Does a stack of three dielectric layers reflect at every angle up to 45°?

An infinite stack of period 1 has thicknesses d = 0.3, 0.6 and 0.1 and permittivities ε = 5, 2.5 and 4. Let ν be the period over the vacuum wavelength, and λ = (2πν)². Light that has angle θ in vacuum obeys −(p u′)′ = λ w u, with p = 1 and w = ε − sin²θ for TE waves, or p = 1/ε and w = 1 − sin²θ/ε for TM waves. The first gap runs from ν₁ to ν₂. Is any frequency in it for both polarizations and all θ ≤ 45°?

Bounds are rounded outwards (lower ones down, upper ones up). Percentages come from the printed numbers.

As θ grows w falls, so by min–max every edge rises, and only ν₂ at 0° and ν₁ at 45° matter. At 0° the two polarizations have the same bands, so start there with TE. The edges are the two lowest antiperiodic eigenvalues λⱼ = 1/xⱼ, and by Hadamard's theorem the period's transfer matrix has (2 + tr T)/4 = Π(1 − λxⱼ). A layer with r = d/p, m = wd and φ² = λrm multiplies (u, pu′) by [[cos φ, r sin φ/φ], [−λm sin φ/φ, cos φ]]. The running product T is a power series with exact rational coefficients, shown here cut short and rounded:

through layer | r | m | T₁₁ | T₁₂ | T₂₁ | T₂₂
1 | 0.3 | 1.5 | 1 − 0.225λ + 0.0084375λ² | 0.3 − 0.0225λ | −1.5λ + 0.1125λ² | 1 − 0.225λ + 0.0084375λ²
2 | 0.6 | 1.5 | 1 − 1.575λ + 0.34594λ² | 0.9 − 0.3825λ | −3λ + 1.35λ² | 1 − 1.125λ + 0.24469λ²
3 | 0.1 | 0.4 | 1 − 1.895λ + 0.51450λ² | 1 − 0.51367λ | −3.4λ + 2.0427λ² | 1 − 1.505λ + 0.42265λ²

The full, unrounded product has
(2 + tr T)/4 ≈ 1 − 0.85 λ + 0.2342896 λ² − 0.02583131 λ³ + 0.001526216 λ⁴ − 5.612128×10⁻⁵ λ⁵ + …

The xⱼ are the Green's operator's eigenvalues, all positive, and Newton's identities give its traces sₙ = Σ xⱼⁿ:
s₁ = Σr Σm/4 = 1×3.4/4 = 0.85
s₂ ≈ 0.85 s₁ − 0.2342896 × 2 ≈ 0.2539208
s₃ ≈ 0.85 s₂ − 0.2342896 s₁ + 0.02583131 × 3 ≈ 0.09418045
s₄ ≈ 0.85 s₃ − 0.2342896 s₂ + 0.02583131 s₁ − 0.001526216 × 4 ≈ 0.03641413
s₅ ≈ 0.85 s₄ − 0.2342896 s₃ + 0.02583131 s₂ − 0.001526216 s₁ + 5.612128×10⁻⁵ × 5 ≈ 0.01442894

Since x₁ ≤ s₁, ν₁ ≥ 0.172 (Lyapunov, Krein). The ratio sₙ/sₙ₋₁ bounds x₁ from below, being a weighted mean of the xⱼ. Likewise the roots of (s₃ − xs₂)(s₅ − xs₄) = (s₄ − xs₃)² are Ritz values, and bound x₁ and x₂ from below. From these s₂ to s₅, x² − 0.622586x + 0.0875127 ≈ 0, so x₁ ≥ 0.40819 and x₂ ≥ 0.214. Each leaves less of s₅ for the other: x₁⁵ + x₂⁵ ≤ s₅, with x₂ ≤ x₁, gives x₁ ≤ 0.42570 and x₂ ≤ 0.315. The exact traces confirm all four. Without rounding, in terms of ν = 1/(2π√x), and ending at other traces, against a true gap of about 0.057925 (uncertified, from the roots of 2 + tr T):

last trace | ν₁ | ν₂ | share of the gap proved
1 | ≥ 0.172 | ≥ 0.244 | none
2 | [0.224, 0.292] | ≥ 0.266 | none
3 | [0.235, 0.262] | ≥ 0.268 | 10.4%
4 | [0.240, 0.255] | [0.273, 0.640] | 31.1%
5 | [0.2439, 0.2492] | [0.283, 0.344] | 58.4%
6 | [0.24566, 0.24637] | [0.298, 0.309] | 89.1%
7 | [0.245921, 0.245988] | [0.3029, 0.3046] | 98.3%
8 | [0.2459459, 0.2459519] | [0.30374, 0.30397] | 99.8%
9 | [0.2459481, 0.2459487] | [0.303855, 0.303886] | 99.97%

For TM at 45°:

through layer | r | m | T₁₁ | T₁₂ | T₂₁ | T₂₂
1 | 1.5 | 0.27 | 1 − 0.2025λ + 0.0068344λ² | 1.5 − 0.10125λ | −0.27λ + 0.018225λ² | 1 − 0.2025λ + 0.0068344λ²
2 | 1.5 | 0.48 | 1 − 0.9675λ + 0.17727λ² | 3 − 1.125λ | −0.75λ + 0.270225λ² | 1 − 1.2825λ + 0.23633λ²
3 | 0.4 | 0.0875 | 1 − 1.285λ + 0.30409λ² | 3.4 − 1.6928λ | −0.8375λ + 0.36852λ² | 1 − 1.5625λ + 0.35880λ²

The full, unrounded product has
(2 + tr T)/4 ≈ 1 − 0.711875 λ + 0.1657230 λ² − 0.01543327 λ³ + 0.0007701452 λ⁴ − 2.391671×10⁻⁵ λ⁵ + …

s₁ = Σr Σm/4 = 3.4×0.8375/4 = 0.711875
s₂ ≈ 0.711875 s₁ − 0.1657230 × 2 ≈ 0.1753200
s₃ ≈ 0.711875 s₂ − 0.1657230 s₁ + 0.01543327 × 3 ≈ 0.05313167
s₄ ≈ 0.711875 s₃ − 0.1657230 s₂ + 0.01543327 s₁ − 0.0007701452 × 4 ≈ 0.01667453
s₅ ≈ 0.711875 s₄ − 0.1657230 s₃ + 0.01543327 s₂ − 0.0007701452 s₁ + 2.391671×10⁻⁵ × 5 ≈ 0.005342139

From these s₂ to s₅, x² − 0.504343x + 0.0577348 ≈ 0, so x₁ ≥ 0.32869 and x₂ ≥ 0.175. Then x₁ ≤ 0.34901 and x₂ ≤ 0.273. The exact traces confirm all four. Without rounding, in terms of ν = 1/(2π√x), and ending at other traces, against a true gap of about 0.052606:

last trace | ν₁ | ν₂ | share of the gap proved
1 | ≥ 0.188 | ≥ 0.266 | none
2 | [0.245, 0.321] | ≥ 0.292 | none
3 | [0.259, 0.290] | ≥ 0.293 | 5.70%
4 | [0.265, 0.284] | [0.297, 0.752] | 24.7%
5 | [0.2694, 0.2777] | [0.304, 0.380] | 50.0%
6 | [0.2722, 0.2737] | [0.318, 0.332] | 84.2%
7 | [0.27279, 0.27293] | [0.3243, 0.3263] | 97.7%
8 | [0.272844, 0.272858] | [0.32531, 0.32557] | 99.7%
9 | [0.2728496, 0.2728508] | [0.325437, 0.325471] | 99.96%

So ν₁ at 45° lies in [0.2728496, 0.2728508] for TM, and nine traces likewise put it in [0.26218, 0.26219] for TE, against [0.303855, 0.303886] for ν₂ at 0°. Hence 0.2728508 < ν < 0.303855 is in the gap throughout, which is 54% of the gap proved at 0°.